Effective mass along ∇x from the ground state's density, in a tetragonal lattice with space group P4₂/mnm

In the infinite continuum, H = −∇² + (∇²√ρ)/√ρ has ground state √ρ, where

ρ = 1 + 0.25 C₁ − 0.25 C₂
C₁ = cos x cos z + cos y cos z
C₂ = sin 2x sin y + sin x sin 2y

The coordinates are the phases of the reciprocal basis vectors, in which ∇² = ∂x² + ∂y² + 1.5∂z². For small k along ∇x the lowest band is φ|k|². Bound φ = m/m*, which is also a mean-field condensate's superfluid fraction at this density.

Bounds are rounded outwards (lower ones down, upper ones up). Percentages come from the printed numbers.

For periodic u, the state √ρ exp(iκ(x + u)) has energy κ²J, where J = ⟨ρ|∇(x + u)|²⟩ is a mean over the cell. The best u is exact to order κ², so φ = min J. Subdividing the cell proves 0.29 ≤ ρ ≤ 1.71, so φ ≥ 0.29. By Cauchy–Schwarz, any conserved current also gives a lower bound. A uniform one gives φ ≥ 1/⟨1/ρ⟩ ≥ 0.92, and straight streamlines (Leggett) the mean of each line's harmonic mean, φ ≥ 0.94. At fixed x, ρ averages to 1, so no u(x) improves on φ ≤ 1.

Any u has a residual r = ∇·ρ∇(x + u), and correcting it would lower J by exactly ⟨r (−∇·ρ∇)⁻¹ r⟩. Replacing ρ there by its extremes puts the minimum between J − R/0.29 and J − R/1.71, where R = ⟨r (−∇²)⁻¹ r⟩. These 18 waves are needed, with −∇²f = tf:

wave | t | mean square
f₁ = sin x cos z | 2.5 | 1/4
f₂ = cos 2x sin y | 5 | 1/4
f₃ = cos x sin 2y | 5 | 1/4
f₄ = sin x cos y | 2 | 1/4
f₅ = cos x sin y cos z | 3.5 | 1/8
f₆ = sin 2x | 4 | 1/2
f₇ = sin 2y cos z | 5.5 | 1/4
f₈ = sin x cos y cos 2z | 8 | 1/8
f₉ = cos 2x sin 2y cos z | 9.5 | 1/8
f₁₀ = sin 3x cos y | 10 | 1/4
f₁₁ = sin 2x cos 2z | 10 | 1/4
f₁₂ = sin x cos 3y | 10 | 1/4
f₁₃ = cos 3x sin y cos z | 11.5 | 1/8
f₁₄ = cos x sin 3y cos z | 11.5 | 1/8
f₁₅ = sin 4x | 16 | 1/2
f₁₆ = sin 3x cos 3y | 18 | 1/4
f₁₇ = sin 4x cos 2y | 20 | 1/4
f₁₈ = sin 2x cos 4y | 20 | 1/4

∇x·∇C₁ = −f₁ and ∇x·∇C₂ = 2 f₂ + f₃. So u = 0 has r = −0.25 f₁ − 0.5 f₂ − 0.25 f₃ and R = 0.25²×(1/4)/2.5 + 0.5²×(1/4)/5 + 0.25²×(1/4)/5 ≈ 0.021875, giving 0.924 ≤ φ ≤ 0.988, which gains nothing from below. Next vary u in f₁, f₂ and f₃.

−∇·(C₁∇f₁) = (1/2) f₄ + (1/2) f₆ + 2 f₈ + (5/4) f₁₁
−∇·(C₂∇f₁) = (1/4) f₅ + (3/4) f₇ − (7/4) f₉ − (9/4) f₁₃
−∇·(C₁∇f₂) = (3/2) f₅ + 3 f₉ + (7/2) f₁₃
−∇·(C₂∇f₂) = −(1/4) f₄ + (5/4) f₁₀ + (5/4) f₁₂ + 2 f₁₅ − (9/4) f₁₆ − (5/2) f₁₇
−∇·(C₁∇f₃) = (3/2) f₅ + 2 f₇ + 3 f₉ + (7/2) f₁₄
−∇·(C₂∇f₃) = (1/4) f₄ + (1/2) f₆ + (5/4) f₁₀ − (5/4) f₁₂ − (9/4) f₁₆ − (5/2) f₁₈

With coefficients c₁, c₂ and c₃, J = 1 + 0.125 c₁ + 0.25 c₂ + 0.125 c₃ + 0.625 c₁² + 1.25 c₂² + 1.25 c₃². Near its minimum, u = −0.1 f₁ − 0.1 f₂ − 0.05 f₃ has J ≈ 0.97813 and
r = 0.015625 f₄ + 0.05 f₅ + 0.00625 f₆ + 0.00625 f₇ + 0.05 f₈ + 0.15625 f₉ − 0.046875 f₁₀ + 0.03125 f₁₁ − 0.015625 f₁₂ + 0.14375 f₁₃ + 0.04375 f₁₄ − 0.05 f₁₅ + 0.084375 f₁₆ + 0.0625 f₁₇ + 0.03125 f₁₈.
Then R ≈ 0.001056 (its largest parts being 30% from f₉, 21% from f₁₃ and 9.4% from f₁₆), so 0.9744 ≤ φ ≤ 0.9776. The best u has the symmetry of ∇x·∇ρ, and all such waves up to a cutoff give:

symmetrized waves in u | J ≤ | φ ≥ | φ ≤ | width/(1 − φ) | time
7 with t ≤ 5 | 0.9780 | 0.9747 | 0.9775 | 12% | 1 ms
18 with t ≤ 10 | 0.9776 | 0.9756 | 0.9773 | 7.4% | 0.9 ms
43 with t ≤ 18.5 | 0.97702 | 0.97665 | 0.97696 | 1.3% | 5 ms
96 with t ≤ 33.5 | 0.976897 | 0.976864 | 0.976892 | 0.12% | 2 ms
213 with t ≤ 58 | 0.9768857 | 0.9768837 | 0.9768854 | 0.0074% | 8 ms
470 with t ≤ 101 | 0.97688496 | 0.97688490 | 0.97688495 | 0.00022% | 25 ms

So 1.02366199 ≤ m*/m ≤ 1.02366206. Second order in ρ − 1 gives 1 − 0.021875, which is provably too high, by about 5.4% of 1 − φ. Along ∇z, φ lies in [0.9803, 0.9804], so that direction is lighter.

Changing the modulation gives:

ρ | second order | certified φ
1 + 0.125 C₁ − 0.125 C₂ | 0.9945 | [0.9944, 0.9945]
1 − 0.25 C₂ | 0.9844 | [0.9840, 0.9841]
1 + 0.25 C₁ | 0.9938 | [0.9936, 0.9937]